Extinction rate of a population with threshold infection and drift

Each site of an infinite chain is empty (0) or holds a particle (1). Strings of adjacent sites change as follows:
1 → 0 at rate 1
100 → 110, 001 → 011 and 101 → 111 at rate 0.5 each
01 → 10 at rate 1
Bound the gap α above the empty state: the supremum of the rates at which the mean particle number decays exponentially from every finite start.

Bounds are rounded outwards (lower ones down, upper ones up). The percentage width comes from the printed bounds.

Let [w] count the occurrences of a pattern w, with * for any site, and let a prime denote the expected rate of change. Empty sites can be eliminated, as in [10] = [1] − [11]. Then
[1]′ = −[11] − 0.5[1*1] + 0.5[111]
[11]′ = [1] − 4[11] + [1*1]
[1*1]′ = 2[11] − 4[1*1] − [111] + 2[1**1] − 2[1*11] + [1111]
[111]′ = [11] + 0.5[1*1] − 5.5[111] + [11*1]

Lower bounds. These equations need not close. It is enough to find a combination F, at least a multiple of the particle number, with F′ ≤ −γF in every finite configuration; then α ≥ γ.
- F = [1] has F′ = −[11] − 0.5[1*1] + 0.5[111]. On the configurations 1, 11, 101, 111, 1001, 1011, 1101, 1111, −F′/F is 0, 0.50, 0.25, 0.67, 0, 0.50, 0.50, 0.75. In general −F′ = [11] + 0.5[101] ≥ 0, which does not show decay.
- F = 15[1] − 4[11] = 11[1] + 4[01] has F′ = −4[1] + [11] − 11.5[1*1] + 7.5[111]. On the configurations 1, 11, 101, 111, 1001, 1011, 1101, 1111, −F′/F is 0.27, 0.27, 0.65, 0.38, 0.27, 0.55, 0.55, 0.44. In general −F′ − 0.26F = 0.1[1] + 0.04[11] + 11.5[101] + 4[111] ≥ 0, so α ≥ 0.26.
- F = 50[1] − 18[11] − 11[1*1] + 7[111] = 28[1] + 11[01] + 11[001] + 4[011] has F′ = −18[1] + 7[11] + 4.5[1*1] − 2.5[111] − 22[1**1] + 22[1*11] + 7[11*1] − 11[1111]. On the configurations 1, 11, 101, 111, 1001, 1011, 1101, 1111, −F′/F is 0.36, 0.35, 0.35, 0.35, 0.58, 0.35, 0.48, 0.37. In general −F′ − 0.34F = 0.18[1] + 0.06[01] + 0.76[0100] + 0.7[0110] + 22[1001] + 14.24[1101] + 3.3[1111] ≥ 0, so α ≥ 0.34.

Upper bounds. Ending the process once its particles span more than 3 sites only speeds the decay. The shapes 1, 11, 101, 111 then have the generator G = [[−2,1,0,0], [2,−4,1,1], [2,1,−5.5,0.5], [0,2,1,−5]]. The vector f = (36, 40, 27, 26) has −Gf = (32, 35, 23.5, 23) ≤ 0.889f, so α ≤ 0.889. Widths 2, 4, 6, 9, 12 with f optimized give 1.27, 0.687, 0.509, 0.423, 0.398 (the last in 4 s).

An F with F′ ≥ −γF likewise gives α ≤ γ. Linear programs over the patterns up to each length, verified in integers, give:
length | α ≥ | α ≤ | seconds
1 | none | 1.00 | 0.2
2 | 0.267 | 0.814 | 0.2
3 | 0.354 | 0.602 | 0.2
4 | 0.376 | 0.507 | 0.2
5 | 0.383 | 0.459 | 0.4
6 | 0.385 | 0.432 | 0.6
8 | 0.386 | 0.406 | 9.8

So 0.386 ≤ α ≤ 0.398, a width of 3.0% of the upper bound. Of the lengths tried, 2 is the first to prove exponential extinction.